Temple's bound for Li₂H₆¹¹⁺ as an evenly spaced chain

Nuclei 1–8, of charges 1, 3, 1, 1, 1, 1, 3, 1, are fixed on the z axis at 0, 0.5, 1, 1.5, 2, 2.5, 3 and 3.5. An electron in ℝ³, at distances r₁, …, r₈ from them, has H = −½Δ − 1/r₁ − 3/r₂ − 1/r₃ − 1/r₄ − 1/r₅ − 1/r₆ − 3/r₇ − 1/r₈ in atomic units. We enclose its ground energy E from a trial function's mean ⟨H⟩ and variance σ².

Bounds are rounded outwards (lower ones down, upper ones up), and gaps come from the printed numbers. Each basis's ⟨H⟩ and Eckart's numerator are rounded up, and ρ and Eckart's denominator down.

The point group D∞h makes the sites within {1,8}, {2,7}, {3,6} and {4,5} equivalent. The distances, which the sums use unrounded, are
site | to 1 | to 2 | to 3 | to 4 | to 5 | to 6 | to 7 | to 8 | others' charge/distance, summed | ⟨H⟩ in its 1s orbital
1 | 0 | 0.5 | 1 | 1.5 | 2 | 2.5 | 3 | 3.5 | 9.85 | −6.64
2 | 0.5 | 0 | 0.5 | 1 | 1.5 | 2 | 2.5 | 3 | 7.70 | −11.7
3 | 1 | 0.5 | 0 | 0.5 | 1 | 1.5 | 2 | 2.5 | 12.6 | −7.94
4 | 1.5 | 1 | 0.5 | 0 | 0.5 | 1 | 1.5 | 2 | 11.2 | −8.02

The ground state has no node, so the group leaves it unchanged, and all trial functions below are invariant too. If ρ is at most the next level of that symmetry, then ⟨(H−E)(H−ρ)⟩ ≥ 0, so E ≥ ⟨H⟩ − σ²/(ρ − ⟨H⟩) once ⟨H⟩ < ρ. Birman–Schwinger with N Sturmian shells on each of the 8 sites and a bounded tail certifies these floors under the first three such levels:
N | lowest | second | third | time
2 | −19.0 | −13.4 | −12.0 | 30 ms
4 | −14.2 | −10.3 | −7.51 | 20 ms
6 | −12.9 | −9.74 | −6.34 | 30 ms
8 | −12.4 | −9.56 | −5.99 | 50 ms
12 | −12.2 | −9.46 | −5.85 | 0.1 s
20 | −12.14 | −9.424 | −5.805 | 1.1 s
So take ρ = −9.43.

As a first trial function u, add up
−e^(−1.2rᵢ²) + e^(−10rᵢ²) for i = 1,8;
3e^(−1.2rᵢ²) + 10e^(−10rᵢ²) for i = 2,7;
2e^(−1.2rᵢ²) + 3e^(−10rᵢ²) for i = 3,6;
2e^(−10rᵢ²) for i = 4,5.
With T = −½Δ and V = T − H, normalized u has ⟨T⟩ = 3.69, ⟨V⟩ = 15.44, ‖Tu‖² = 52.3, 2⟨Tu,Vu⟩ = 189.2 and ⟨V²⟩ = 297.8. So ⟨H⟩ is in [−11.76, −11.75] and σ² = ‖Hu‖² − ⟨H⟩² ≈ 52.3 − 189.2 + 297.8 − 138.2, from unrounded integrals, is at most 22.7, which gives E ≥ −11.76 − 22.7/2.32 ≥ −21.6.

Now give each site Gaussians with exponents 0.25×2.5ʲ, j = 0–31 for s, 1–10 for p, 1–6 for d and 2–4 for f, and keep their combinations of that symmetry; the interval integrals take 24 s. Temple uses the Ritz vector, and Lehmann's bound is Temple's maximized over the basis, which grows in j or in angular momentum, whichever gives the smaller σ². The split is the percentage of σ² within 0.04 of a site, from 0.04 to 0.4, and beyond 0.4 (uncertified).
basis | size | ⟨H⟩ | σ² ≤ | split | Temple | Lehmann | its gap/(−E)
s, j≤3 | 16 | −11.76 | 22.3 | 42/52/6 | −21.4 | −15.5 | 31%
s, j≤6 | 28 | −12.10 | 14.4 | 88/12/<1 | −17.5 | −13.5 | 12%
s, j≤10 | 44 | −12.111 | 2.92 | 95/5/<1 | −13.21 | −12.49 | 3.1%
s, j≤15 | 64 | −12.111 | 0.447 | 67/30/3 | −12.28 | −12.24 | 1.1%
s, j≤20 | 84 | −12.1116 | 0.184 | 19/74/7 | −12.181 | −12.173 | 0.51%
sp, j≤20 | 124 | −12.1147 | 0.0486 | 61/35/4 | −12.133 | −12.131 | 0.13%
sp, j≤25 | 144 | −12.11470 | 0.0220 | 15/77/8 | −12.1229 | −12.1224 | 0.064%
spd, j≤25 | 168 | −12.11494 | 0.00326 | 92/5/3 | −12.1162 | −12.1162 | 0.010%
spd, j≤31 | 192 | −12.114941 | 0.000478 | 44/36/20 | −12.11512 | −12.11511 | 0.0014%
spdf, j≤31 | 204 | −12.114941 | 0.000466 | 45/37/18 | −12.11512 | −12.11511 | 0.0014%
In the last row Temple's bound is 0.000466/2.68 ≈ 0.00017 under ⟨H⟩, and beats the Sturmian floor −12.14.

Raising the top exponent from 2.2×10⁹ to 5.4×10¹¹ divides σ² by 6.8 and lifts Temple's bound by 0.0011, while the unrounded ⟨H⟩ moves by less than 10⁻⁹. A missing cusp costs variance in proportion to (charge × ψ)² at the site. The best ψ has |ψ| = 0.48 at {1,8}, |ψ| = 2.1 at {2,7}, |ψ| = 0.86 at {3,6} and |ψ| = 0.46 at {4,5}, which, counting every site, predicts shares of 1%, 97%, 2% and <1% (rounded to total 100%); within 0.04 of the sites, the row s, j≤10 has 1%, 97%, 2% and <1% (rounded to total 100%). In the row s, j≤6, Lehmann's vector cuts Temple's error, measured from −12.114941, 3.9-fold although only 37% of it is the wanted state; 62% is the last row's second Ritz state, at −9.42.

Leaving out some of the 204 functions moves the two unrounded bounds as follows:
left out | ⟨H⟩ rises by | Lehmann falls by
j>10 | 4.4×10⁻⁵ | 0.24
exponents up to 0.625 | 8.2×10⁻⁵ | 0.00040
p | 0.00053 | 0.010
d | 0.00021 | 0.0058
f | 1.3×10⁻⁷ | 4.3×10⁻⁶
those on {1,8} | 0.0015 | 0.012
those on {2,7} | 0.16 | 0.087
those on {3,6} | 0.0043 | 0.078
those on {4,5} | 0.0016 | 0.0027

The second level's floor from N = 2, −13.4, is under E itself and can't serve as ρ. With ρ = −10.3 from N = 4, Temple's last gap would be 0.00026 in place of 0.00017. Ignoring symmetry, ρ couldn't exceed the first excited level, about −11.966 (uncertified), which would widen the gap at least 18-fold. Lehmann's method with two levels under ρ = −5.81 gives E ≥ −12.11502. Its floor for the second level of this symmetry, with the second Ritz value, puts that level in [−9.415234, −9.415173], which is [2.69970, 2.69985] above E. By Eckart's inequality, at most (⟨H⟩ − E)/(ρ − E) ≤ 7.9×10⁻⁵/2.68 ≤ 3.0×10⁻⁵ of the last Ritz vector's squared norm lies outside the true state. Altogether −12.11502 ≤ E ≤ −12.114941.